Whole electrons as constraints: BCP as the B–C bond stretches, (6e, 6o)

The model geometry is linear, with these bond lengths in Å: B–C 1.54; C–P 1.56. From there B–C is set to r = 1.54, 3.1, 3.9 and 4.9 Å, the pieces moving rigidly. At each point H is the Coulomb Hamiltonian of 6 electrons in the 6 active orbitals of a ¹A₁ CASSCF/cc-pVDZ solution, with 10 inner orbitals (7 a₁, 2 b₁, 1 b₂) kept full. This finite model is defined by its integrals in double precision, and its lower bounds say nothing about the continuum.

The active orbitals are rotated to diagonalize their Löwdin population on one side of the bond, A (B), assigned to A if that exceeds ½, and made natural within each side. At 4.9 Å, A has orbitals 1, 2, 3 and 4 of these (C2v labels):
1 (a₁): B 2sσ
2 (a₁): B 2pσ
3 (b₂): B 2pπ
4 (b₁): B 2pπ
5 (b₂): π(C–P); P 3p 51%, C 2p 48%
6 (a₁): σ on C; C 2p 69%, C 2s 23%

E(r) is H's lowest singlet eigenvalue, in millihartree (mEh) from −403.187 hartree, and the stretching energy is E(4.9 Å) − E(1.54 Å). Do the density-matrix lower bounds share out fractions of an electron, and what does it buy to forbid that?

Energy bounds are rounded outwards (lower ones down, upper ones up). The gaps and percentages that follow come from the printed numbers, and are rounded up where marked ≤.

⟨H⟩ is linear in the one- and two-electron density matrices (the moments), so its minimum under conditions that every state obeys is a lower bound, here certified in interval arithmetic. The minimizing moments are called the optimum. With annihilators a, occupations n = a†a and their total N, ⟨B†B⟩ ≥ 0 for any linear combination B of monomials aa (D), a†a† (Q) or a†a (G). For aaa (T1) or a†aa (T2), the three-electron terms cancel in ⟨B†B + BB†⟩ ≥ 0. The moments are spin-invariant, and obey the sum rules ⟨X(N − 6)⟩ = ⟨XS_z⟩ = 0 for X = 1 or a†a.

A count K, meaning a sum of occupations with integer coefficients, has integer eigenvalues, so ⟨(K − j)(K − j − 1)⟩ ≥ 0 for every whole j. This cut is linear in the moments. It says that if ⟨K⟩ has the fractional part f, then K's variance is at least f(1 − f), where G only asks for 0.

Full CI gives a numerically exact trial state Ψ, and a stretching energy of 170.167 mEh. Each lower bound below is followed by its gap to the trial energy, as a share of that. N_A counts the active electrons on A, and is listed by its mean and variance (rounded and uncertified).
r | E ≤ | N_A in Ψ | E ≥ by DQG | its N_A | E ≥ by DQG+T1+T2 | its N_A
1.54 Å | 0.471 | 2.977, 0.473 | −1.529 (1.2%) | 2.983, 0.467 | 0.453 (0.011%) | 2.978, 0.473
3.1 Å | 143.181 | 2.822, 0.184 | 138.25 (2.9%) | 2.819, 0.184 | 143.162 (0.011%) | 2.822, 0.184
3.9 Å | 167.021 | 2.974, 0.032 | 162.23 (2.8%) | 2.974, 0.031 | 167.015 (0.0035%) | 2.974, 0.032
4.9 Å | 170.638 | 2.999, 0.002 | 165.50 (3.0%) | 2.998, 0.002 | 170.637 (≤ 0.00059%) | 2.999, 0.002
At 4.9 Å neither optimum clearly breaks the cut for N_A, but other counts can still be too sharp.

At 4.9 Å, Ψ has the leading weights |210021⟩ 0.944, |012021⟩ 0.027, |010221⟩ 0.027, |200022⟩ 0.0015 (digits are occupations), and the mean occupations 1.89, 1.00, 0.05, 0.05, 2.00, 1.00. The DQG optimum has 1.85, 0.98, 0.08, 0.08, 2.00, 1.00. A search over coefficients 0 and ±1 now adds, at first one at a time, cuts that are violated by over 0.001 (n with no arrow counts both spins). Each line describes the optimum under the cuts above it, only the first few are shown, and a sum marked ≈ was taken before rounding. From DQG, each line's cut is the best of up to six tried.

From DQG, where E ≥ 165.50:
K = n₁↑ + n₆↑ − n₁↓ has the mean 0.927 + 0.501 − 0.927 ≈ 0.501 and, from its terms' variances and covariances, the variance 0.068 + 0.250 + 0.068 + 2(−0.013 − 0.066 − 0.011) ≈ 0.206, below 0.501×0.499 = 0.250 (in Ψ, 0.501 and 0.250). Imposing ⟨K(K − 1)⟩ ≥ 0 gives E ≥ 168.59, with 60% of the gap closed.
K = n₁↑ + n₂ + n₃ + n₄ − n₆ has the mean 1.056 and the variance 0.037, below 0.056×0.944 = 0.053 (in Ψ, 1.051 and 0.059). Imposing ⟨(K − 1)(K − 2)⟩ ≥ 0 gives E ≥ 168.665, with 62% of the gap closed so far.
K = n₂↑ + n₅↑ + n₆↑ − n₂↓ has the mean 1.502 and the variance 0.234, below 0.502×0.498 = 0.250 (in Ψ, 1.501 and 0.250). Imposing ⟨(K − 1)(K − 2)⟩ ≥ 0 gives E ≥ 168.734, with 63% of the gap closed so far.
K = n₁ + n₃ + n₄ has the mean 2.0210 and the variance 0.0154, below 0.0210×0.9790 = 0.0206 (in Ψ, 1.9999 and 0.0001). Imposing ⟨(K − 2)(K − 3)⟩ ≥ 0 gives E ≥ 168.792, with 64% of the gap closed so far.
K = n₁↓ + n₅ + n₆ has the mean 3.9417 and the variance 0.0509, below 0.9417×0.0583 = 0.0549 (in Ψ, 3.9472 and 0.0531). Imposing ⟨(K − 3)(K − 4)⟩ ≥ 0 gives E ≥ 168.872, with 66% of the gap closed so far.

At 3.1 Å, the orbitals are 1 [B 2sσ, a₁], 2 [B 2pσ, a₁], 3 [B 2pπ, b₂], 4 [B 2pπ, b₁], 5 [π(C–P), b₂] and 6 [σ on C, a₁], with the first 4 on A. Ψ has the leading weights |210021⟩ 0.735, |200022⟩ 0.181, |010221⟩ 0.022, |012021⟩ 0.022, and the mean occupations 1.88, 0.82, 0.06, 0.06, 2.00, 1.18. The DQG optimum has 1.85, 0.81, 0.09, 0.08, 1.99, 1.19.

From DQG, where E ≥ 138.25:
K = n₂↑ + n₆↑ − n₂↓ has the mean 0.5942 and the variance 0.2337, below 0.5942×0.4058 = 0.2411 (in Ψ, 0.5916 and 0.2435). Imposing ⟨K(K − 1)⟩ ≥ 0 gives E ≥ 138.44, with 3.9% of the gap closed.
K = n₁↑ + n₆↑ − n₁↓ has the mean 0.5946 and the variance 0.2370, below 0.5946×0.4054 = 0.2411 (in Ψ, 0.5916 and 0.2435). Imposing ⟨K(K − 1)⟩ ≥ 0 gives E ≥ 138.56, with 6.3% of the gap closed so far.
K = n₃↑ + n₅↑ + n₆↑ − n₃↓ has the mean 1.5915 and the variance 0.2394, below 0.5915×0.4085 = 0.2416 (in Ψ, 1.5892 and 0.2425). Imposing ⟨(K − 1)(K − 2)⟩ ≥ 0 gains next to nothing.
K = n₄↑ + n₆↑ − n₄↓ has the mean 0.5955 and the variance 0.2380, below 0.5955×0.4045 = 0.2409 (in Ψ, 0.5916 and 0.2416). Imposing ⟨K(K − 1)⟩ ≥ 0 gives E ≥ 138.60, with 7.1% of the gap closed so far.

The lower bounds after up to 24 such cuts each (at most 12 a round), with the share of each gap that the cut for N_A alone closes, and that all of them close (– if the search found none violated by over 0.001 at the start, or there was no gap):
r | DQG and cuts | N_A alone | all cuts | DQG+T1+T2 and cuts | N_A alone | all cuts
1.54 Å | −1.479 (1.1%) | – | 2.5% | 0.453 (0.011%) | – | –
3.1 Å | 138.60 (2.7%) | – | 7.1% | 143.162 (0.011%) | – | –
3.9 Å | 164.33 (1.6%) | – | 44% | 167.015 (0.0035%) | – | –
4.9 Å | 169.311 (0.78%) | – | 74% | 170.637 (≤ 0.00059%) | – | –

At 4.9 Å, DQG with cuts (4.5 s, the whole search included) is still looser than DQG+T1+T2 without (0.5 s). In this orbital space the stretching energy is at least 165.50 − 0.471 = 165.029 mEh by DQG, and at least 170.637 − 0.471 = 170.166 by DQG+T1+T2.